A bulk donor with Rashba coupling, in a Zeeman field

In effective atomic units, H = ½p² + 0.4(σ_xp_y − σ_yp_x) − 0.2σ_z − 1/r, with Pauli matrices σ. Enclose E, the lowest level with J_z = L_z + σ_z/2 = −1/2 and odd parity in z, in the 3D continuum.

Bounds, including intermediate ones, are rounded outwards (lower ones down, upper ones up). Gaps and percentages come from the printed numbers.

Without the attraction, H₀ has the lowest band ½p² − √((0.4p_y)² + (0.4p_x)² + 0.2²). At its minimum the spin lies along the field, and the energy is E₀ = −0.2.

Absorbing the coupling into a matrix gauge field costs at most (0.16 + 0.16)/2, so the diamagnetic inequality in z > 0 gives E ≥ −0.125 − 0.16 − 0.2 = −0.485. Giving 0.295p² to the attraction puts its lowest level in this sector, n = 2, at −0.125/0.59. Then the band of H₀ − 0.295p² starts at −0.4²/0.82 − 0.41·0.2²/0.32 ≥ −0.2464. Together, E ≥ −0.4583. From above, the trial function r e^(−λr) with nℓ, m, spin = 2p, 0, ↓ has ⟨H⟩ = 0.5λ² − 0.5λ + 0.2, and λ = 0.5 gives E ≤ 0.075.

To prove E ≥ ε, show that H − ε has no negative eigenvalue. For a share t of the kinetic energy, write H − ε = [t(p² + λ²)/2 − 1/r] + W. The bracket is diagonal in the Sturmians, which are Coulomb functions with the common exponent λ and ⟨1/r⟩ = 1. Its entries are tλn − 1, with n = radial nodes + ℓ + 1, so only the first few are negative. If W ≥ 0, then W ≥ WP(PWP)⁻¹PW for any projector P (Aronszajn), and with P on a few Sturmians that leaves a finite matrix. For one function φ, with w = ⟨s, Wφ⟩ on each Sturmian s, the determinant changes sign, so that one negative eigenvalue is lifted, if ⟨φ, Wφ⟩ + Σw²/(tλn − 1) < 0. Sturmians left out of a table have w = 0.

Take t = 0.52, λ = 0.7 and ε = −0.355. Then the band of H₀ − 0.26p² starts at −0.4²/0.96 − 0.48·0.2²/0.32 = −17/75. That is at least ε + tλ²/2 = −0.2276, so W ≥ 0. For the single Sturmian φ with nℓ, m, spin = 2p, 0, ↓,
  Wφ = [0.672/r + 0.11 + 0.4(σ_xp_y − σ_yp_x) − 0.2σ_z]φ.
The table has each operator's element between s and φ at λ = 1. By scaling, w is their sum with the weights 0.11/0.7 ≈ 0.15714, 0.4 and −0.2/0.7 ≈ −0.28571, plus 0.672 for s = φ.
s (nℓ, m, spin) | overlap | σ_xp_y − σ_yp_x | σ_z | w | tλn − 1 | w²/(tλn − 1)
2p, 0, ↓ | 2 | 0 | −2 | 1.558 | −0.272 | −8.924
3p, 0, ↓ | −1 | 0 | 1 | −0.4429 | 0.092 | 2.132
3d, −1, ↑ | 0 | −√2 | 0 | −0.5657 | 0.092 | 3.478
The last column and ⟨φ, Wφ⟩ = 1.558 add up to −1.8 < 0. That lifts the bracket's only negative entry, so E ≥ −0.355.

Now P takes all Sturmians with n ≤ N. The upper bound is Rayleigh–Ritz's in the same shells, with its own λ, and both are checked in interval arithmetic.
N | functions | λ | t | lower | upper | gap/binding | seconds, given λ
2 | 1 | 0.7 | 0.52 | −0.355 | 0.08 | 4.3 | 0.009
3 | 3 | 0.65 | 0.49 | −0.328 | −0.284 | 0.44 | 0.009
4 | 6 | 0.6 | 0.47 | −0.3031 | −0.2965 | 0.066 | 0.009
6 | 15 | 0.6 | 0.46 | −0.300388 | −0.30019 | 0.0020 | 0.009
8 | 28 | 0.6 | 0.46 | −0.3003253 | −0.3003211 | 4.2e-5 | 0.01
11 | 55 | 0.6 | 0.46 | −0.300324066 | −0.300324054 | 1.2e-7 | 0.01
The binding energy obeys 0.100324054 ≤ E₀ − E ≤ 0.100324066, and relative gaps use its lower end. The earlier lower bounds fall short of the best upper one by 184% (diamagnetic inequality), 157% (shared kinetic energy) and 54% (one-function projection).

Perturbation theory from −1/8 adds 0.2 at first order, and −0.16 (ℓ = 2) at second order. Its total, −0.085, is above the best upper bound by 215% of the binding energy.

Keeping only the lowest angular momenta, at N = 8 and the same λ, with t searched afresh:
max ℓ | its weight in ψ at N = 11 (uncertified) | lower | upper
1 | 0.1002 | −0.353 | 0.08
2 | 0.8226 | −0.328 | −0.284
3 | 0.0380 | −0.3030 | −0.2965
4 | 0.0367 | −0.3014 | −0.29967
5 | 0.0016 | −0.300384 | −0.30020

The best Ritz function's moments (uncertified), with the first trial's in brackets, are ⟨1/r⟩ ≈ 0.191 (0.250), ⟨r⟩ ≈ 6.25 (5.00), ⟨σ_xp_y − σ_yp_x⟩ ≈ −0.303 (0) and ⟨σ_z⟩ ≈ 0.720 (−1.00).

Other levels, bounded the same way:
sector | level | lower | upper | level − E ≥ | ≤
J_z = 1/2, even in z | 1 | −0.79315 | −0.79314 | −0.49283 | −0.49281
J_z = −1/2, even in z | 1 | −0.56174 | −0.56173 | −0.26142 | −0.26140
J_z = 3/2, even in z | 1 | −0.39864 | −0.39863 | −0.09832 | −0.09830

The sector's lowest level of H + gσ_z is concave in g, and its slope is the mean ⟨σ_z⟩. So the chords between lower bounds at ±g and E ≤ −0.300324054 enclose that mean.
g | lower at g | lower at −g | mean ≥ | ≤
0.06 | −0.262595008 | −0.347344466 | 0.62 | 0.79
0.006 | −0.296049032 | −0.304690583 | 0.712 | 0.728
0.0006 | −0.299892361 | −0.300756685 | 0.7194 | 0.7211